Free energy of a sixteen-vertex model on the square lattice

Each edge of the infinite square lattice is empty (0) or carries a bond (1). A vertex has Boltzmann weight 2 with no bond; 3 with two bonds in line; 1 with two bonds at a right angle, three bonds or four bonds; and is otherwise forbidden. Bound κ = lim Z^(1/N), where Z sums these weights on a rectangle of N vertices, with the outgoing edges free. The free energy per vertex is −kT ln κ.

Bounds are rounded outwards (lower ones down, upper ones up), and the gaps between them come from the printed numbers.

Let λₙ and μₙ be the growth factors of Z per row on an open strip and on a cylinder, with rows of n vertices. Building Z column by column instead uses a matrix S that is symmetric, because the weights are mirror symmetric. Rayleigh's principle for S, with half of a strip as trial vector, gives κ^(n−m) ≥ λₙ/λₘ for even m < n, and tr Sⁿ gives κⁿ ≤ μₙ for even n (Calkin–Wilf).

Each growth factor is the top eigenvalue of a transfer matrix T, in which a row stands for the n edges that lead to the next. Rows equivalent under spatial symmetry form one class. Entry (i, j) sums the weights of all rows of class j that can follow one of class i. Rows that are forbidden, or that nothing can follow, are left out.

With no vertices a row is one free edge, so λ₀ = 2.
Strip of 1, on 0, 1: T = [5 3; 3 6], so λ₁ = (11 + √37)/2 ≈ 8.5414.
Strip of 2, on 00, 01, 11: T = [13 16 5; 8 19 8; 5 16 20] has the characteristic factor x³ − 52x² + 606x − 1521, so λ₂ ≈ 36.564.
Cylinder of 2, joined both ways round, on 00, 01, 11: T = [13 6 3; 3 12 3; 3 6 12] has the characteristic factor x³ − 37x² + 411x − 1422, so μ₂ ≈ 20.015.
Strip of 3, on 000, 001, 010, 011, 101, 111: T = [35 44 21 26 14 8; 22 48 13 30 20 14; 21 26 33 38 8 11; 13 30 19 57 14 26; 14 40 8 28 44 20; 8 28 11 52 20 68] maps (37, 38, 35, 43, 41, 54) to (5826, 5959, 5476, 6715, 6406, 8473), so 6715/43 ≤ λ₃ ≤ 5826/37. Numerically, λ₃ ≈ 156.62.
Cylinder of 3, on 000, 001, 011, 111: T = [35 27 24 4; 9 37 20 7; 8 20 40 10; 4 21 30 40] maps (40, 31, 34, 45) to (3233, 2502, 2750, 3631), so 3631/45 ≤ μ₃ ≤ 2750/34. Numerically, μ₃ ≈ 80.784.
Strip of 4, on 0000, 0001, 0010, 0011, 0101, 0110, 0111, 1001, 1011, 1111: T = [97 124 114 70 72 34 42 40 44 13; 62 126 71 84 76 21 49 52 74 22; 57 71 115 68 69 52 63 22 41 19; 35 84 68 123 64 30 91 40 86 46; 36 76 69 64 115 33 67 34 80 28; 34 42 104 60 66 106 120 13 38 34; 21 49 63 91 67 60 190 22 74 88; 40 104 44 80 68 13 44 100 104 40; 22 74 41 86 80 19 74 52 188 64; 13 44 38 92 56 34 176 40 128 232] maps (29, 29, 26, 32, 28, 29, 36, 30, 34, 46) to (19421, 19575, 17514, 21333, 18707, 19316, 24260, 20121, 22953, 30699), so 19316/29 ≤ λ₄ ≤ 22953/34. Numerically, λ₄ ≈ 671.05.
Cylinder of 4, on 0000, 0001, 0011, 0101, 0111, 1111: T = [97 108 88 42 44 7; 27 116 66 32 61 10; 22 66 105 34 72 22; 21 64 68 64 66 13; 11 61 72 33 143 34; 7 40 88 26 136 136] maps (25, 20, 21, 19, 24, 32) to (8511, 6773, 7153, 6449, 8154, 10933), so 6773/20 ≤ μ₄ ≤ 10933/32. Numerically, μ₄ ≈ 339.99.

Each eigenvalue lies between a Rayleigh quotient and the largest ratio (Tv)ᵢ/vᵢ of a positive vector (Collatz–Wielandt), and what follows uses those enclosures unrounded, or the exact values. The table skips some odd n, takes the best m, and gives the least gap so far in ln κ over the estimated entropy, Δ ≈ 1.00 per vertex.
n | m | κ ≥ | κ ≤ | gap/Δ | time
1 | 0 | 4.2706 | – | – | <0.01 s
2 | 0 | 4.2757 | 4.4739 | 4.5% | <0.01 s
3 | 2 | 4.2835 | – | 4.3% | <0.01 s
4 | 2 | 4.2840 | 4.2941 | 0.24% | <0.01 s
5 | 4 | 4.2848 | – | 0.22% | <0.01 s
6 | 4 | 4.28494 | 4.28578 | 0.020% | <0.01 s
8 | 6 | 4.285085 | 4.285172 | 0.0020% | <0.01 s
10 | 8 | 4.285105 | 4.285117 | 0.00028% | <0.01 s
12 | 10 | 4.2851091 | 4.2851105 | 3.3×10⁻⁵% | 0.03 s
14 | 12 | 4.28510968 | 4.28510986 | 4.2×10⁻⁶% | 0.1 s
16 | 14 | 4.285109755 | 4.285109781 | 6.1×10⁻⁷% | 0.6 s

Altogether 1.4551461654 ≤ ln κ ≤ 1.4551461716. With all weights raised to the powers 1 ∓ 0.0002, μ₁₆ gives κ ≤ 4.284720955 and κ ≤ 4.285498701. As ln κ is convex in that power, chords to κ ≥ 4.285109755 bound its slope, the mean log weight per vertex: 0.45368 ≤ ⟨ln w⟩ ≤ 0.45382. So the entropy has 1.00132 ≤ ln κ − ⟨ln w⟩ ≤ 1.00147.